Two-sided bounds on the ionization energies of alane

Alane, AlH₃, is trigonal planar, in the yz plane with one bond along z. It has Al–H = 1.59 Å. Ĥ is the Coulomb Hamiltonian of 6 electrons (10 more are frozen) in 7 orbitals: 3a₁′² 2e′⁴ of Hartree–Fock (RHF) in cc-pVDZ, and the 4 virtual combinations closest to the STO-3G space. Its rounded integrals define a finite-basis problem, not the continuum one. Energies are in eV, with totals counted from E(RHF) = −243.632 Eh. The Fock levels are 3a₁′ −15.49 (52% on H), 2e′ −11.69 (70% on H), 2a₂″ 5.06 (100% on Al), 4a₁′ 9.60 (52% on Al) and 3e′ 14.27 (70% on Al). Percentages are uncertified weights of orbitals on sets of like atoms and, below, of vectors in excitations i → a of the RHF determinant (only the largest are listed).

ψ is the lowest of 152 ¹A₁ states (in C₂v). Bound the vertical ionization energies I₁ ≤ I₂ ≤ …, counted within each symmetry, to ²B₂ states of AlH₃⁺ in the same orbitals, with trial spaces of up to n + 1 holes and n particles (1h, 2h1p, …) and sharp floors under higher levels. Bounds are rounded outwards. Widths are taken from the printed bounds; other table entries, intermediate steps and diagnostics use unrounded values.

As exceptions, the intervals for I + ε and comparisons between bounds come from the printed numbers. In the tables, the Ritz value θ₁ is an upper bound, and so is rounded up.

A converged Temple bound fixes ψ's energy at −0.9739. Counted from there, Ritz values θ_j are upper bounds on I_j. Let W be the Gram matrix of their residuals, with W₁₁ = σ₁². Let β_m be level m + 1, rounded down after an untimed diagonalization and proved by a Cholesky factorization, so that I_(m+1) ≥ β_m. If θ_m < β_m, the eigenvalues of the m×m matrix θ_j δ_jk − W_jk/√((β_m − θ_j)(β_m − θ_k)) are lower bounds on I₁ to I_m (Lehmann; Temple for m = 1).

²B₂ has 136 states, beginning with 93% 2e′ hole, 56% 2e′² → 4a₁′, 63% 2e′² → 4a₁′ and 41% 2e′² → 3e′, and β₁ = 21.59, β₂ = 23.58 and β₃ = 25.04. The bare 2e′ hole has θ = 11.688 + 0.974, and 38% of its variance is from 2h1p terms; its largest part is 20% 3a₁′ 2e′² → 4a₁′ 3e′. At 3h2p, θ₁ = 11.234, θ₂ = 21.953, W₁₁ = 1.903, W₂₂ = 11.06 and |W₁₂| = 1.760. Temple gives I₁ ≥ 11.234 − 1.903/(21.59 − 11.234) > 11.04. For m = 2 the diagonal is 11.234 − 1.903/12.346 = 11.08 and 21.953 − 11.06/1.627 = 15.16, and the coupling 1.760/√(12.346×1.627) = 0.393, so I₁ ≥ 11.04 and I₂ ≥ 15.19.
space | size | ms | θ₁ | σ₁ | I₁ ≥ (m = 1) | I₁ ≥ (m = 2) | I₁ ≥ (m = 3) | I₂ without β₁
1h | 1 | 0.6 | 12.67 | 5.77 | 8.93 | – | – | –
2h1p | 14 | 0.9 | 11.92 | 4.70 | 9.62 | 1.42 | −6.36 | [10.21, 22.64]
3h2p | 55 | 1 | 11.24 | 1.38 | 11.04 | 11.04 | 11.08 | [16.59, 21.96]
4h3p | 105 | 2 | 11.200 | 0.677 | 11.155 | 11.162 | 11.166 | [21.43, 21.61]
5h4p | 131 | 2 | 11.1924 | 0.0977 | 11.1914 | 11.1916 | 11.1916 | [21.5881, 21.5914]
At 4h3p, m = 3 is 1.3 times as tight as Temple. At 2h1p, m = 3 is 7.9 times looser than Temple.

The best bounds, including those from β, compare with Koopmans' theorem (ε is the Fock level, as rounded) as follows, for the distinct tabulated levels enclosed to within 2 eV:
state | largest part | I | width/I | Koopmans' −ε | I + ε
1 ²B₂ | 93% 2e′ hole | [11.1916, 11.1924] | 0.0071% | 11.69 | [−0.4984, −0.4976]
2 ²B₂ | 56% 2e′² → 4a₁′ | [21.59, 21.5914] | 0.0065% | – | –